Spin conditions in density-matrix bounds: CH₃NH with C–H2 at 1.3 Å, (7e, 6o)

The model geometry is Cs, with these bond lengths in Å: C–N 1.43; N–H1 1.03; C–H2, C–H4 1.11; C–H3 1.10. Angles: H3–C–N 111°, H2–C–N 112°, H1–N–C 107°. Dihedrals: H2–C–N–H1 59°, H3–C–N–H1 180°. From there C–H2 is set to 1.3 Å, the pieces moving rigidly. H is the Coulomb Hamiltonian of 7 electrons in the 6 natural orbitals of a doublet CASSCF/def2-SVP solution, with 5 inner orbitals kept full. This finite model is defined by its integrals in double precision, and its lower bounds say nothing about the continuum.

Orbitals (main atomic weights):
1: on N; N 2s 64%, N 2p 29%
2: σ(N–H1); N 2p 53%, H1 1s 38%
3: σ(C–H2); H2 1s 45%, C 2p 44%
4: N 2p
5: σ*(C–H2); H2 1s 50%, C 2p 36%
6: σ*(N–H1); H1 1s 56%, N 2p 29%

The determinant Φ with occupations |222100⟩ and unpaired spins up lies at −94.4980 hartree. E is H's lowest doublet eigenvalue, in millihartree (mEh) from there, and −E will be called the correlation energy. How much does each way of imposing the spin tighten the lower bound, and can the bounds order the doublet and the quartet of this H?

Energy bounds are rounded outwards (lower ones down, upper ones up). The gaps and percentages that follow come from the printed numbers.

⟨H⟩ is linear in the one- and two-electron density matrices (the moments), so its minimum under conditions that every state obeys is a lower bound, here certified in interval arithmetic. The minimizing moments are called the optimum. With annihilators a, occupations n = a†a and their total N, ⟨B†B⟩ ≥ 0 for any linear combination B of monomials aa (D), a†a† (Q) or a†a (G). For aaa (T1) or a†aa (T2), the three-electron terms cancel in ⟨B†B + BB†⟩ ≥ 0. T2′ is ⟨B†B + CC†⟩ ≥ 0, where C is of type a†aa and B adds single annihilators to it.

Full CI (210 doublet functions) gives a state Ψ with the leading weights |222100⟩ 0.969, |220120⟩ 0.015, |202102⟩ 0.0095, |212101⟩ 0.0014, |221110⟩ 0.0012, |122101⟩ 0.00079 and occupations 1.999, 1.978, 1.966, 1.000, 0.034, 0.023. Ψ proves E ≤ −44.837 and is numerically exact, so a lower bound's gap to that is its own slack. The lowest quartet (led by |221110⟩ 0.975, |201112⟩ 0.0098) is at most 422.056 and the lowest sextet (led by |211111⟩ 0.762, |121111⟩ 0.234) is at most 1040.3.

With only ⟨X(N − 7)⟩ = 0, for X = 1 or a†a, every spin is admitted. ⟨X(S_z − 1/2)⟩ = 0 admits every S ≥ 1/2. ⟨S²⟩ = 3/4 can also be put on spin-averaged moments. One can also fix ⟨S²⟩ together with any S_z of the doublet. In the top component, S_z = 1/2, which is Ψ's and has 4 ↑ and 3 ↓ electrons, ⟨S₋S₊⟩ = 3/4 − 1/2×3/2 = 0, so ⟨XS₊⟩ = 0 as well.

Lower bounds on E, with gaps over the correlation energy (– was not run):
imposed | moments | DQG | DQG+T1 | DQG+T1+T2′ | seconds | ⟨S²⟩ at DQG
no spin | 372 | −49.65 (11%) | −46.250 (3.2%) | −44.888 (0.11%) | 0.09/0.2/1.3 | 0.70
S², averaged | 372 | −49.29 (9.9%) | −46.061 (2.7%) | −44.888 (0.11%) | 0.09/0.2/1.2 | 0.75
S_z = 1/2 alone | 948 | −45.885 (2.3%) | −45.080 (0.54%) | – | 0.6/1 | 0.75
S², S_z = 1/2, S₊ | 948 | −45.855 (2.3%) | −45.070 (0.52%) | −44.844 (0.016%) | 0.7/0.9/6.2 | 0.75

The top component closes 77% of the averaged DQG gap.

Even in the top component, the DQG optimum violates T1, for example on orbitals 1 [on N], 2 [σ(N–H1)], 4 [N 2p] and 6 [σ*(N–H1)]. Take B₁ = a₄↑a₂↑a₁↓, B₂ = a₄↑a₂↓a₂↑ and B₃ = a₆↑a₄↓a₂↑ (braces are anticommutators).
rounded mean of | Ψ | DQG
{B₁†, B₁} = n₁↓n₂↑n₄↑ + (1−n₁↓)(1−n₂↑)(1−n₄↑) = 1 − n₁↓ − n₂↑ − n₄↑ + n₁↓n₂↑ + n₁↓n₄↑ + n₂↑n₄↑ | 0.9858 | 0.9864
{B₂†, B₂} = n₂↑n₂↓n₄↑ + (1−n₂↑)(1−n₂↓)(1−n₄↑) | 0.9855 | 0.9863
{B₃†, B₃} = n₂↑n₄↓n₆↑ + (1−n₂↑)(1−n₄↓)(1−n₆↑) | 0.0016 | 0.0012
{B₁†, B₂} = −[n₂↑n₄↑ − (1−n₂↑)(1−n₄↑)]a†₁↓a₂↓ = (1 − n₂↑ − n₄↑)a†₁↓a₂↓ | −0.0001 | 0.0005
{B₁†, B₃} = −[n₂↑ + (1−n₂↑)]a†₁↓a†₄↑a₆↑a₄↓ = −a†₁↓a†₄↑a₆↑a₄↓ | −0.0229 | −0.0259
{B₂†, B₃} = [n₂↑ + (1−n₂↑)]a†₂↓a†₄↑a₆↑a₄↓ = a†₂↓a†₄↑a₆↑a₄↓ | −0.0300 | −0.0305
For B = B₁ + B₂ + 27B₃, the last column gives ⟨B†B + BB†⟩ = 0.9864 + 0.9863 + 729×0.0012 + 2×0.0005 − 54×0.0259 − 54×0.0305 = −0.1971, against 0.2809 in Ψ. Alone, this 3×3 block gives E ≥ −45.844, closing 1.1% of the gap.

There too, the DQG optimum violates T2, for example on orbitals 1 [on N], 2 [σ(N–H1)], 4 [N 2p] and 6 [σ*(N–H1)]. Take B₁ = a†₆↓a₂↑a₁↑, B₂ = a†₄↓a₄↑a₂↑ and B₃ = a†₁↓a₆↑a₂↑.
rounded mean of | Ψ | DQG
{B₁†, B₁} = n₁↑n₂↑(1−n₆↓) + (1−n₁↑)(1−n₂↑)n₆↓ = n₆↓ + n₁↑n₂↑ − n₁↑n₆↓ − n₂↑n₆↓ | 0.9882 | 0.9879
{B₂†, B₂} = n₂↑n₄↑(1−n₄↓) + (1−n₂↑)(1−n₄↑)n₄↓ | 0.9854 | 0.9864
{B₃†, B₃} = (1−n₁↓)n₂↑n₆↑ + n₁↓(1−n₂↑)(1−n₆↑) | 0.0009 | 0.0006
{B₁†, B₂} = [n₂↑ + (1−n₂↑)]a†₁↑a†₄↓a₆↓a₄↑ = a†₁↑a†₄↓a₆↓a₄↑ | 0.0002 | 0.0001
{B₁†, B₃} = [n₂↑ + (1−n₂↑)]a†₁↑a†₁↓a₆↓a₆↑ = a†₁↑a†₁↓a₆↓a₆↑ | −0.0134 | −0.0183
{B₂†, B₃} = −[n₂↑ + (1−n₂↑)]a†₁↓a†₄↑a₆↑a₄↓ = −a†₁↓a†₄↑a₆↑a₄↓ | −0.0229 | −0.0259
For B = B₁ + B₂ + 33B₃, the last column gives ⟨B†B + BB†⟩ = 0.9879 + 0.9864 + 1089×0.0006 + 2×0.0001 − 66×0.0183 − 66×0.0259 = −0.2893, against 0.5583 in Ψ. Alone, this 3×3 block gives E ≥ −45.837, closing 1.8% of the gap.

With averaged moments, the DQG optimum violates T1, for example on orbitals 3 [σ(C–H2)], 4 [N 2p] and 5 [σ*(C–H2)]. For B = a₅↑a₄↑a₃↓, {B†, B} = n₃↓n₄↑n₅↑ + (1−n₃↓)(1−n₄↑)(1−n₅↑) = 1 − n₃↓ − n₄↑ − n₅↑ + n₃↓n₄↑ + n₃↓n₅↑ + n₄↑n₅↑ has the mean 0.0005 in the averaged Ψ, but −0.0016 in that optimum.

The quartet is bounded with averaged moments and ⟨S²⟩ = 15/4. With the top component's bounds and the two trial energies, that encloses its height above the doublet.
conditions | quartet ≥ | at least | at most
DQG | 345.3 | 345.3 − (−44.837) = 390.137 | 422.056 − (−45.855) = 467.911
DQG+T1 | 359.2 | 359.2 − (−44.837) = 404.037 | 422.056 − (−45.070) = 467.126
DQG+T1+T2′ | 360.7 | 360.7 − (−44.837) = 405.537 | 422.056 − (−44.844) = 466.900
DQG proves that the doublet is the lower of the two in these orbitals, and the last rung pins the splitting to a width of 61.363, or 13% of the trial energies' difference.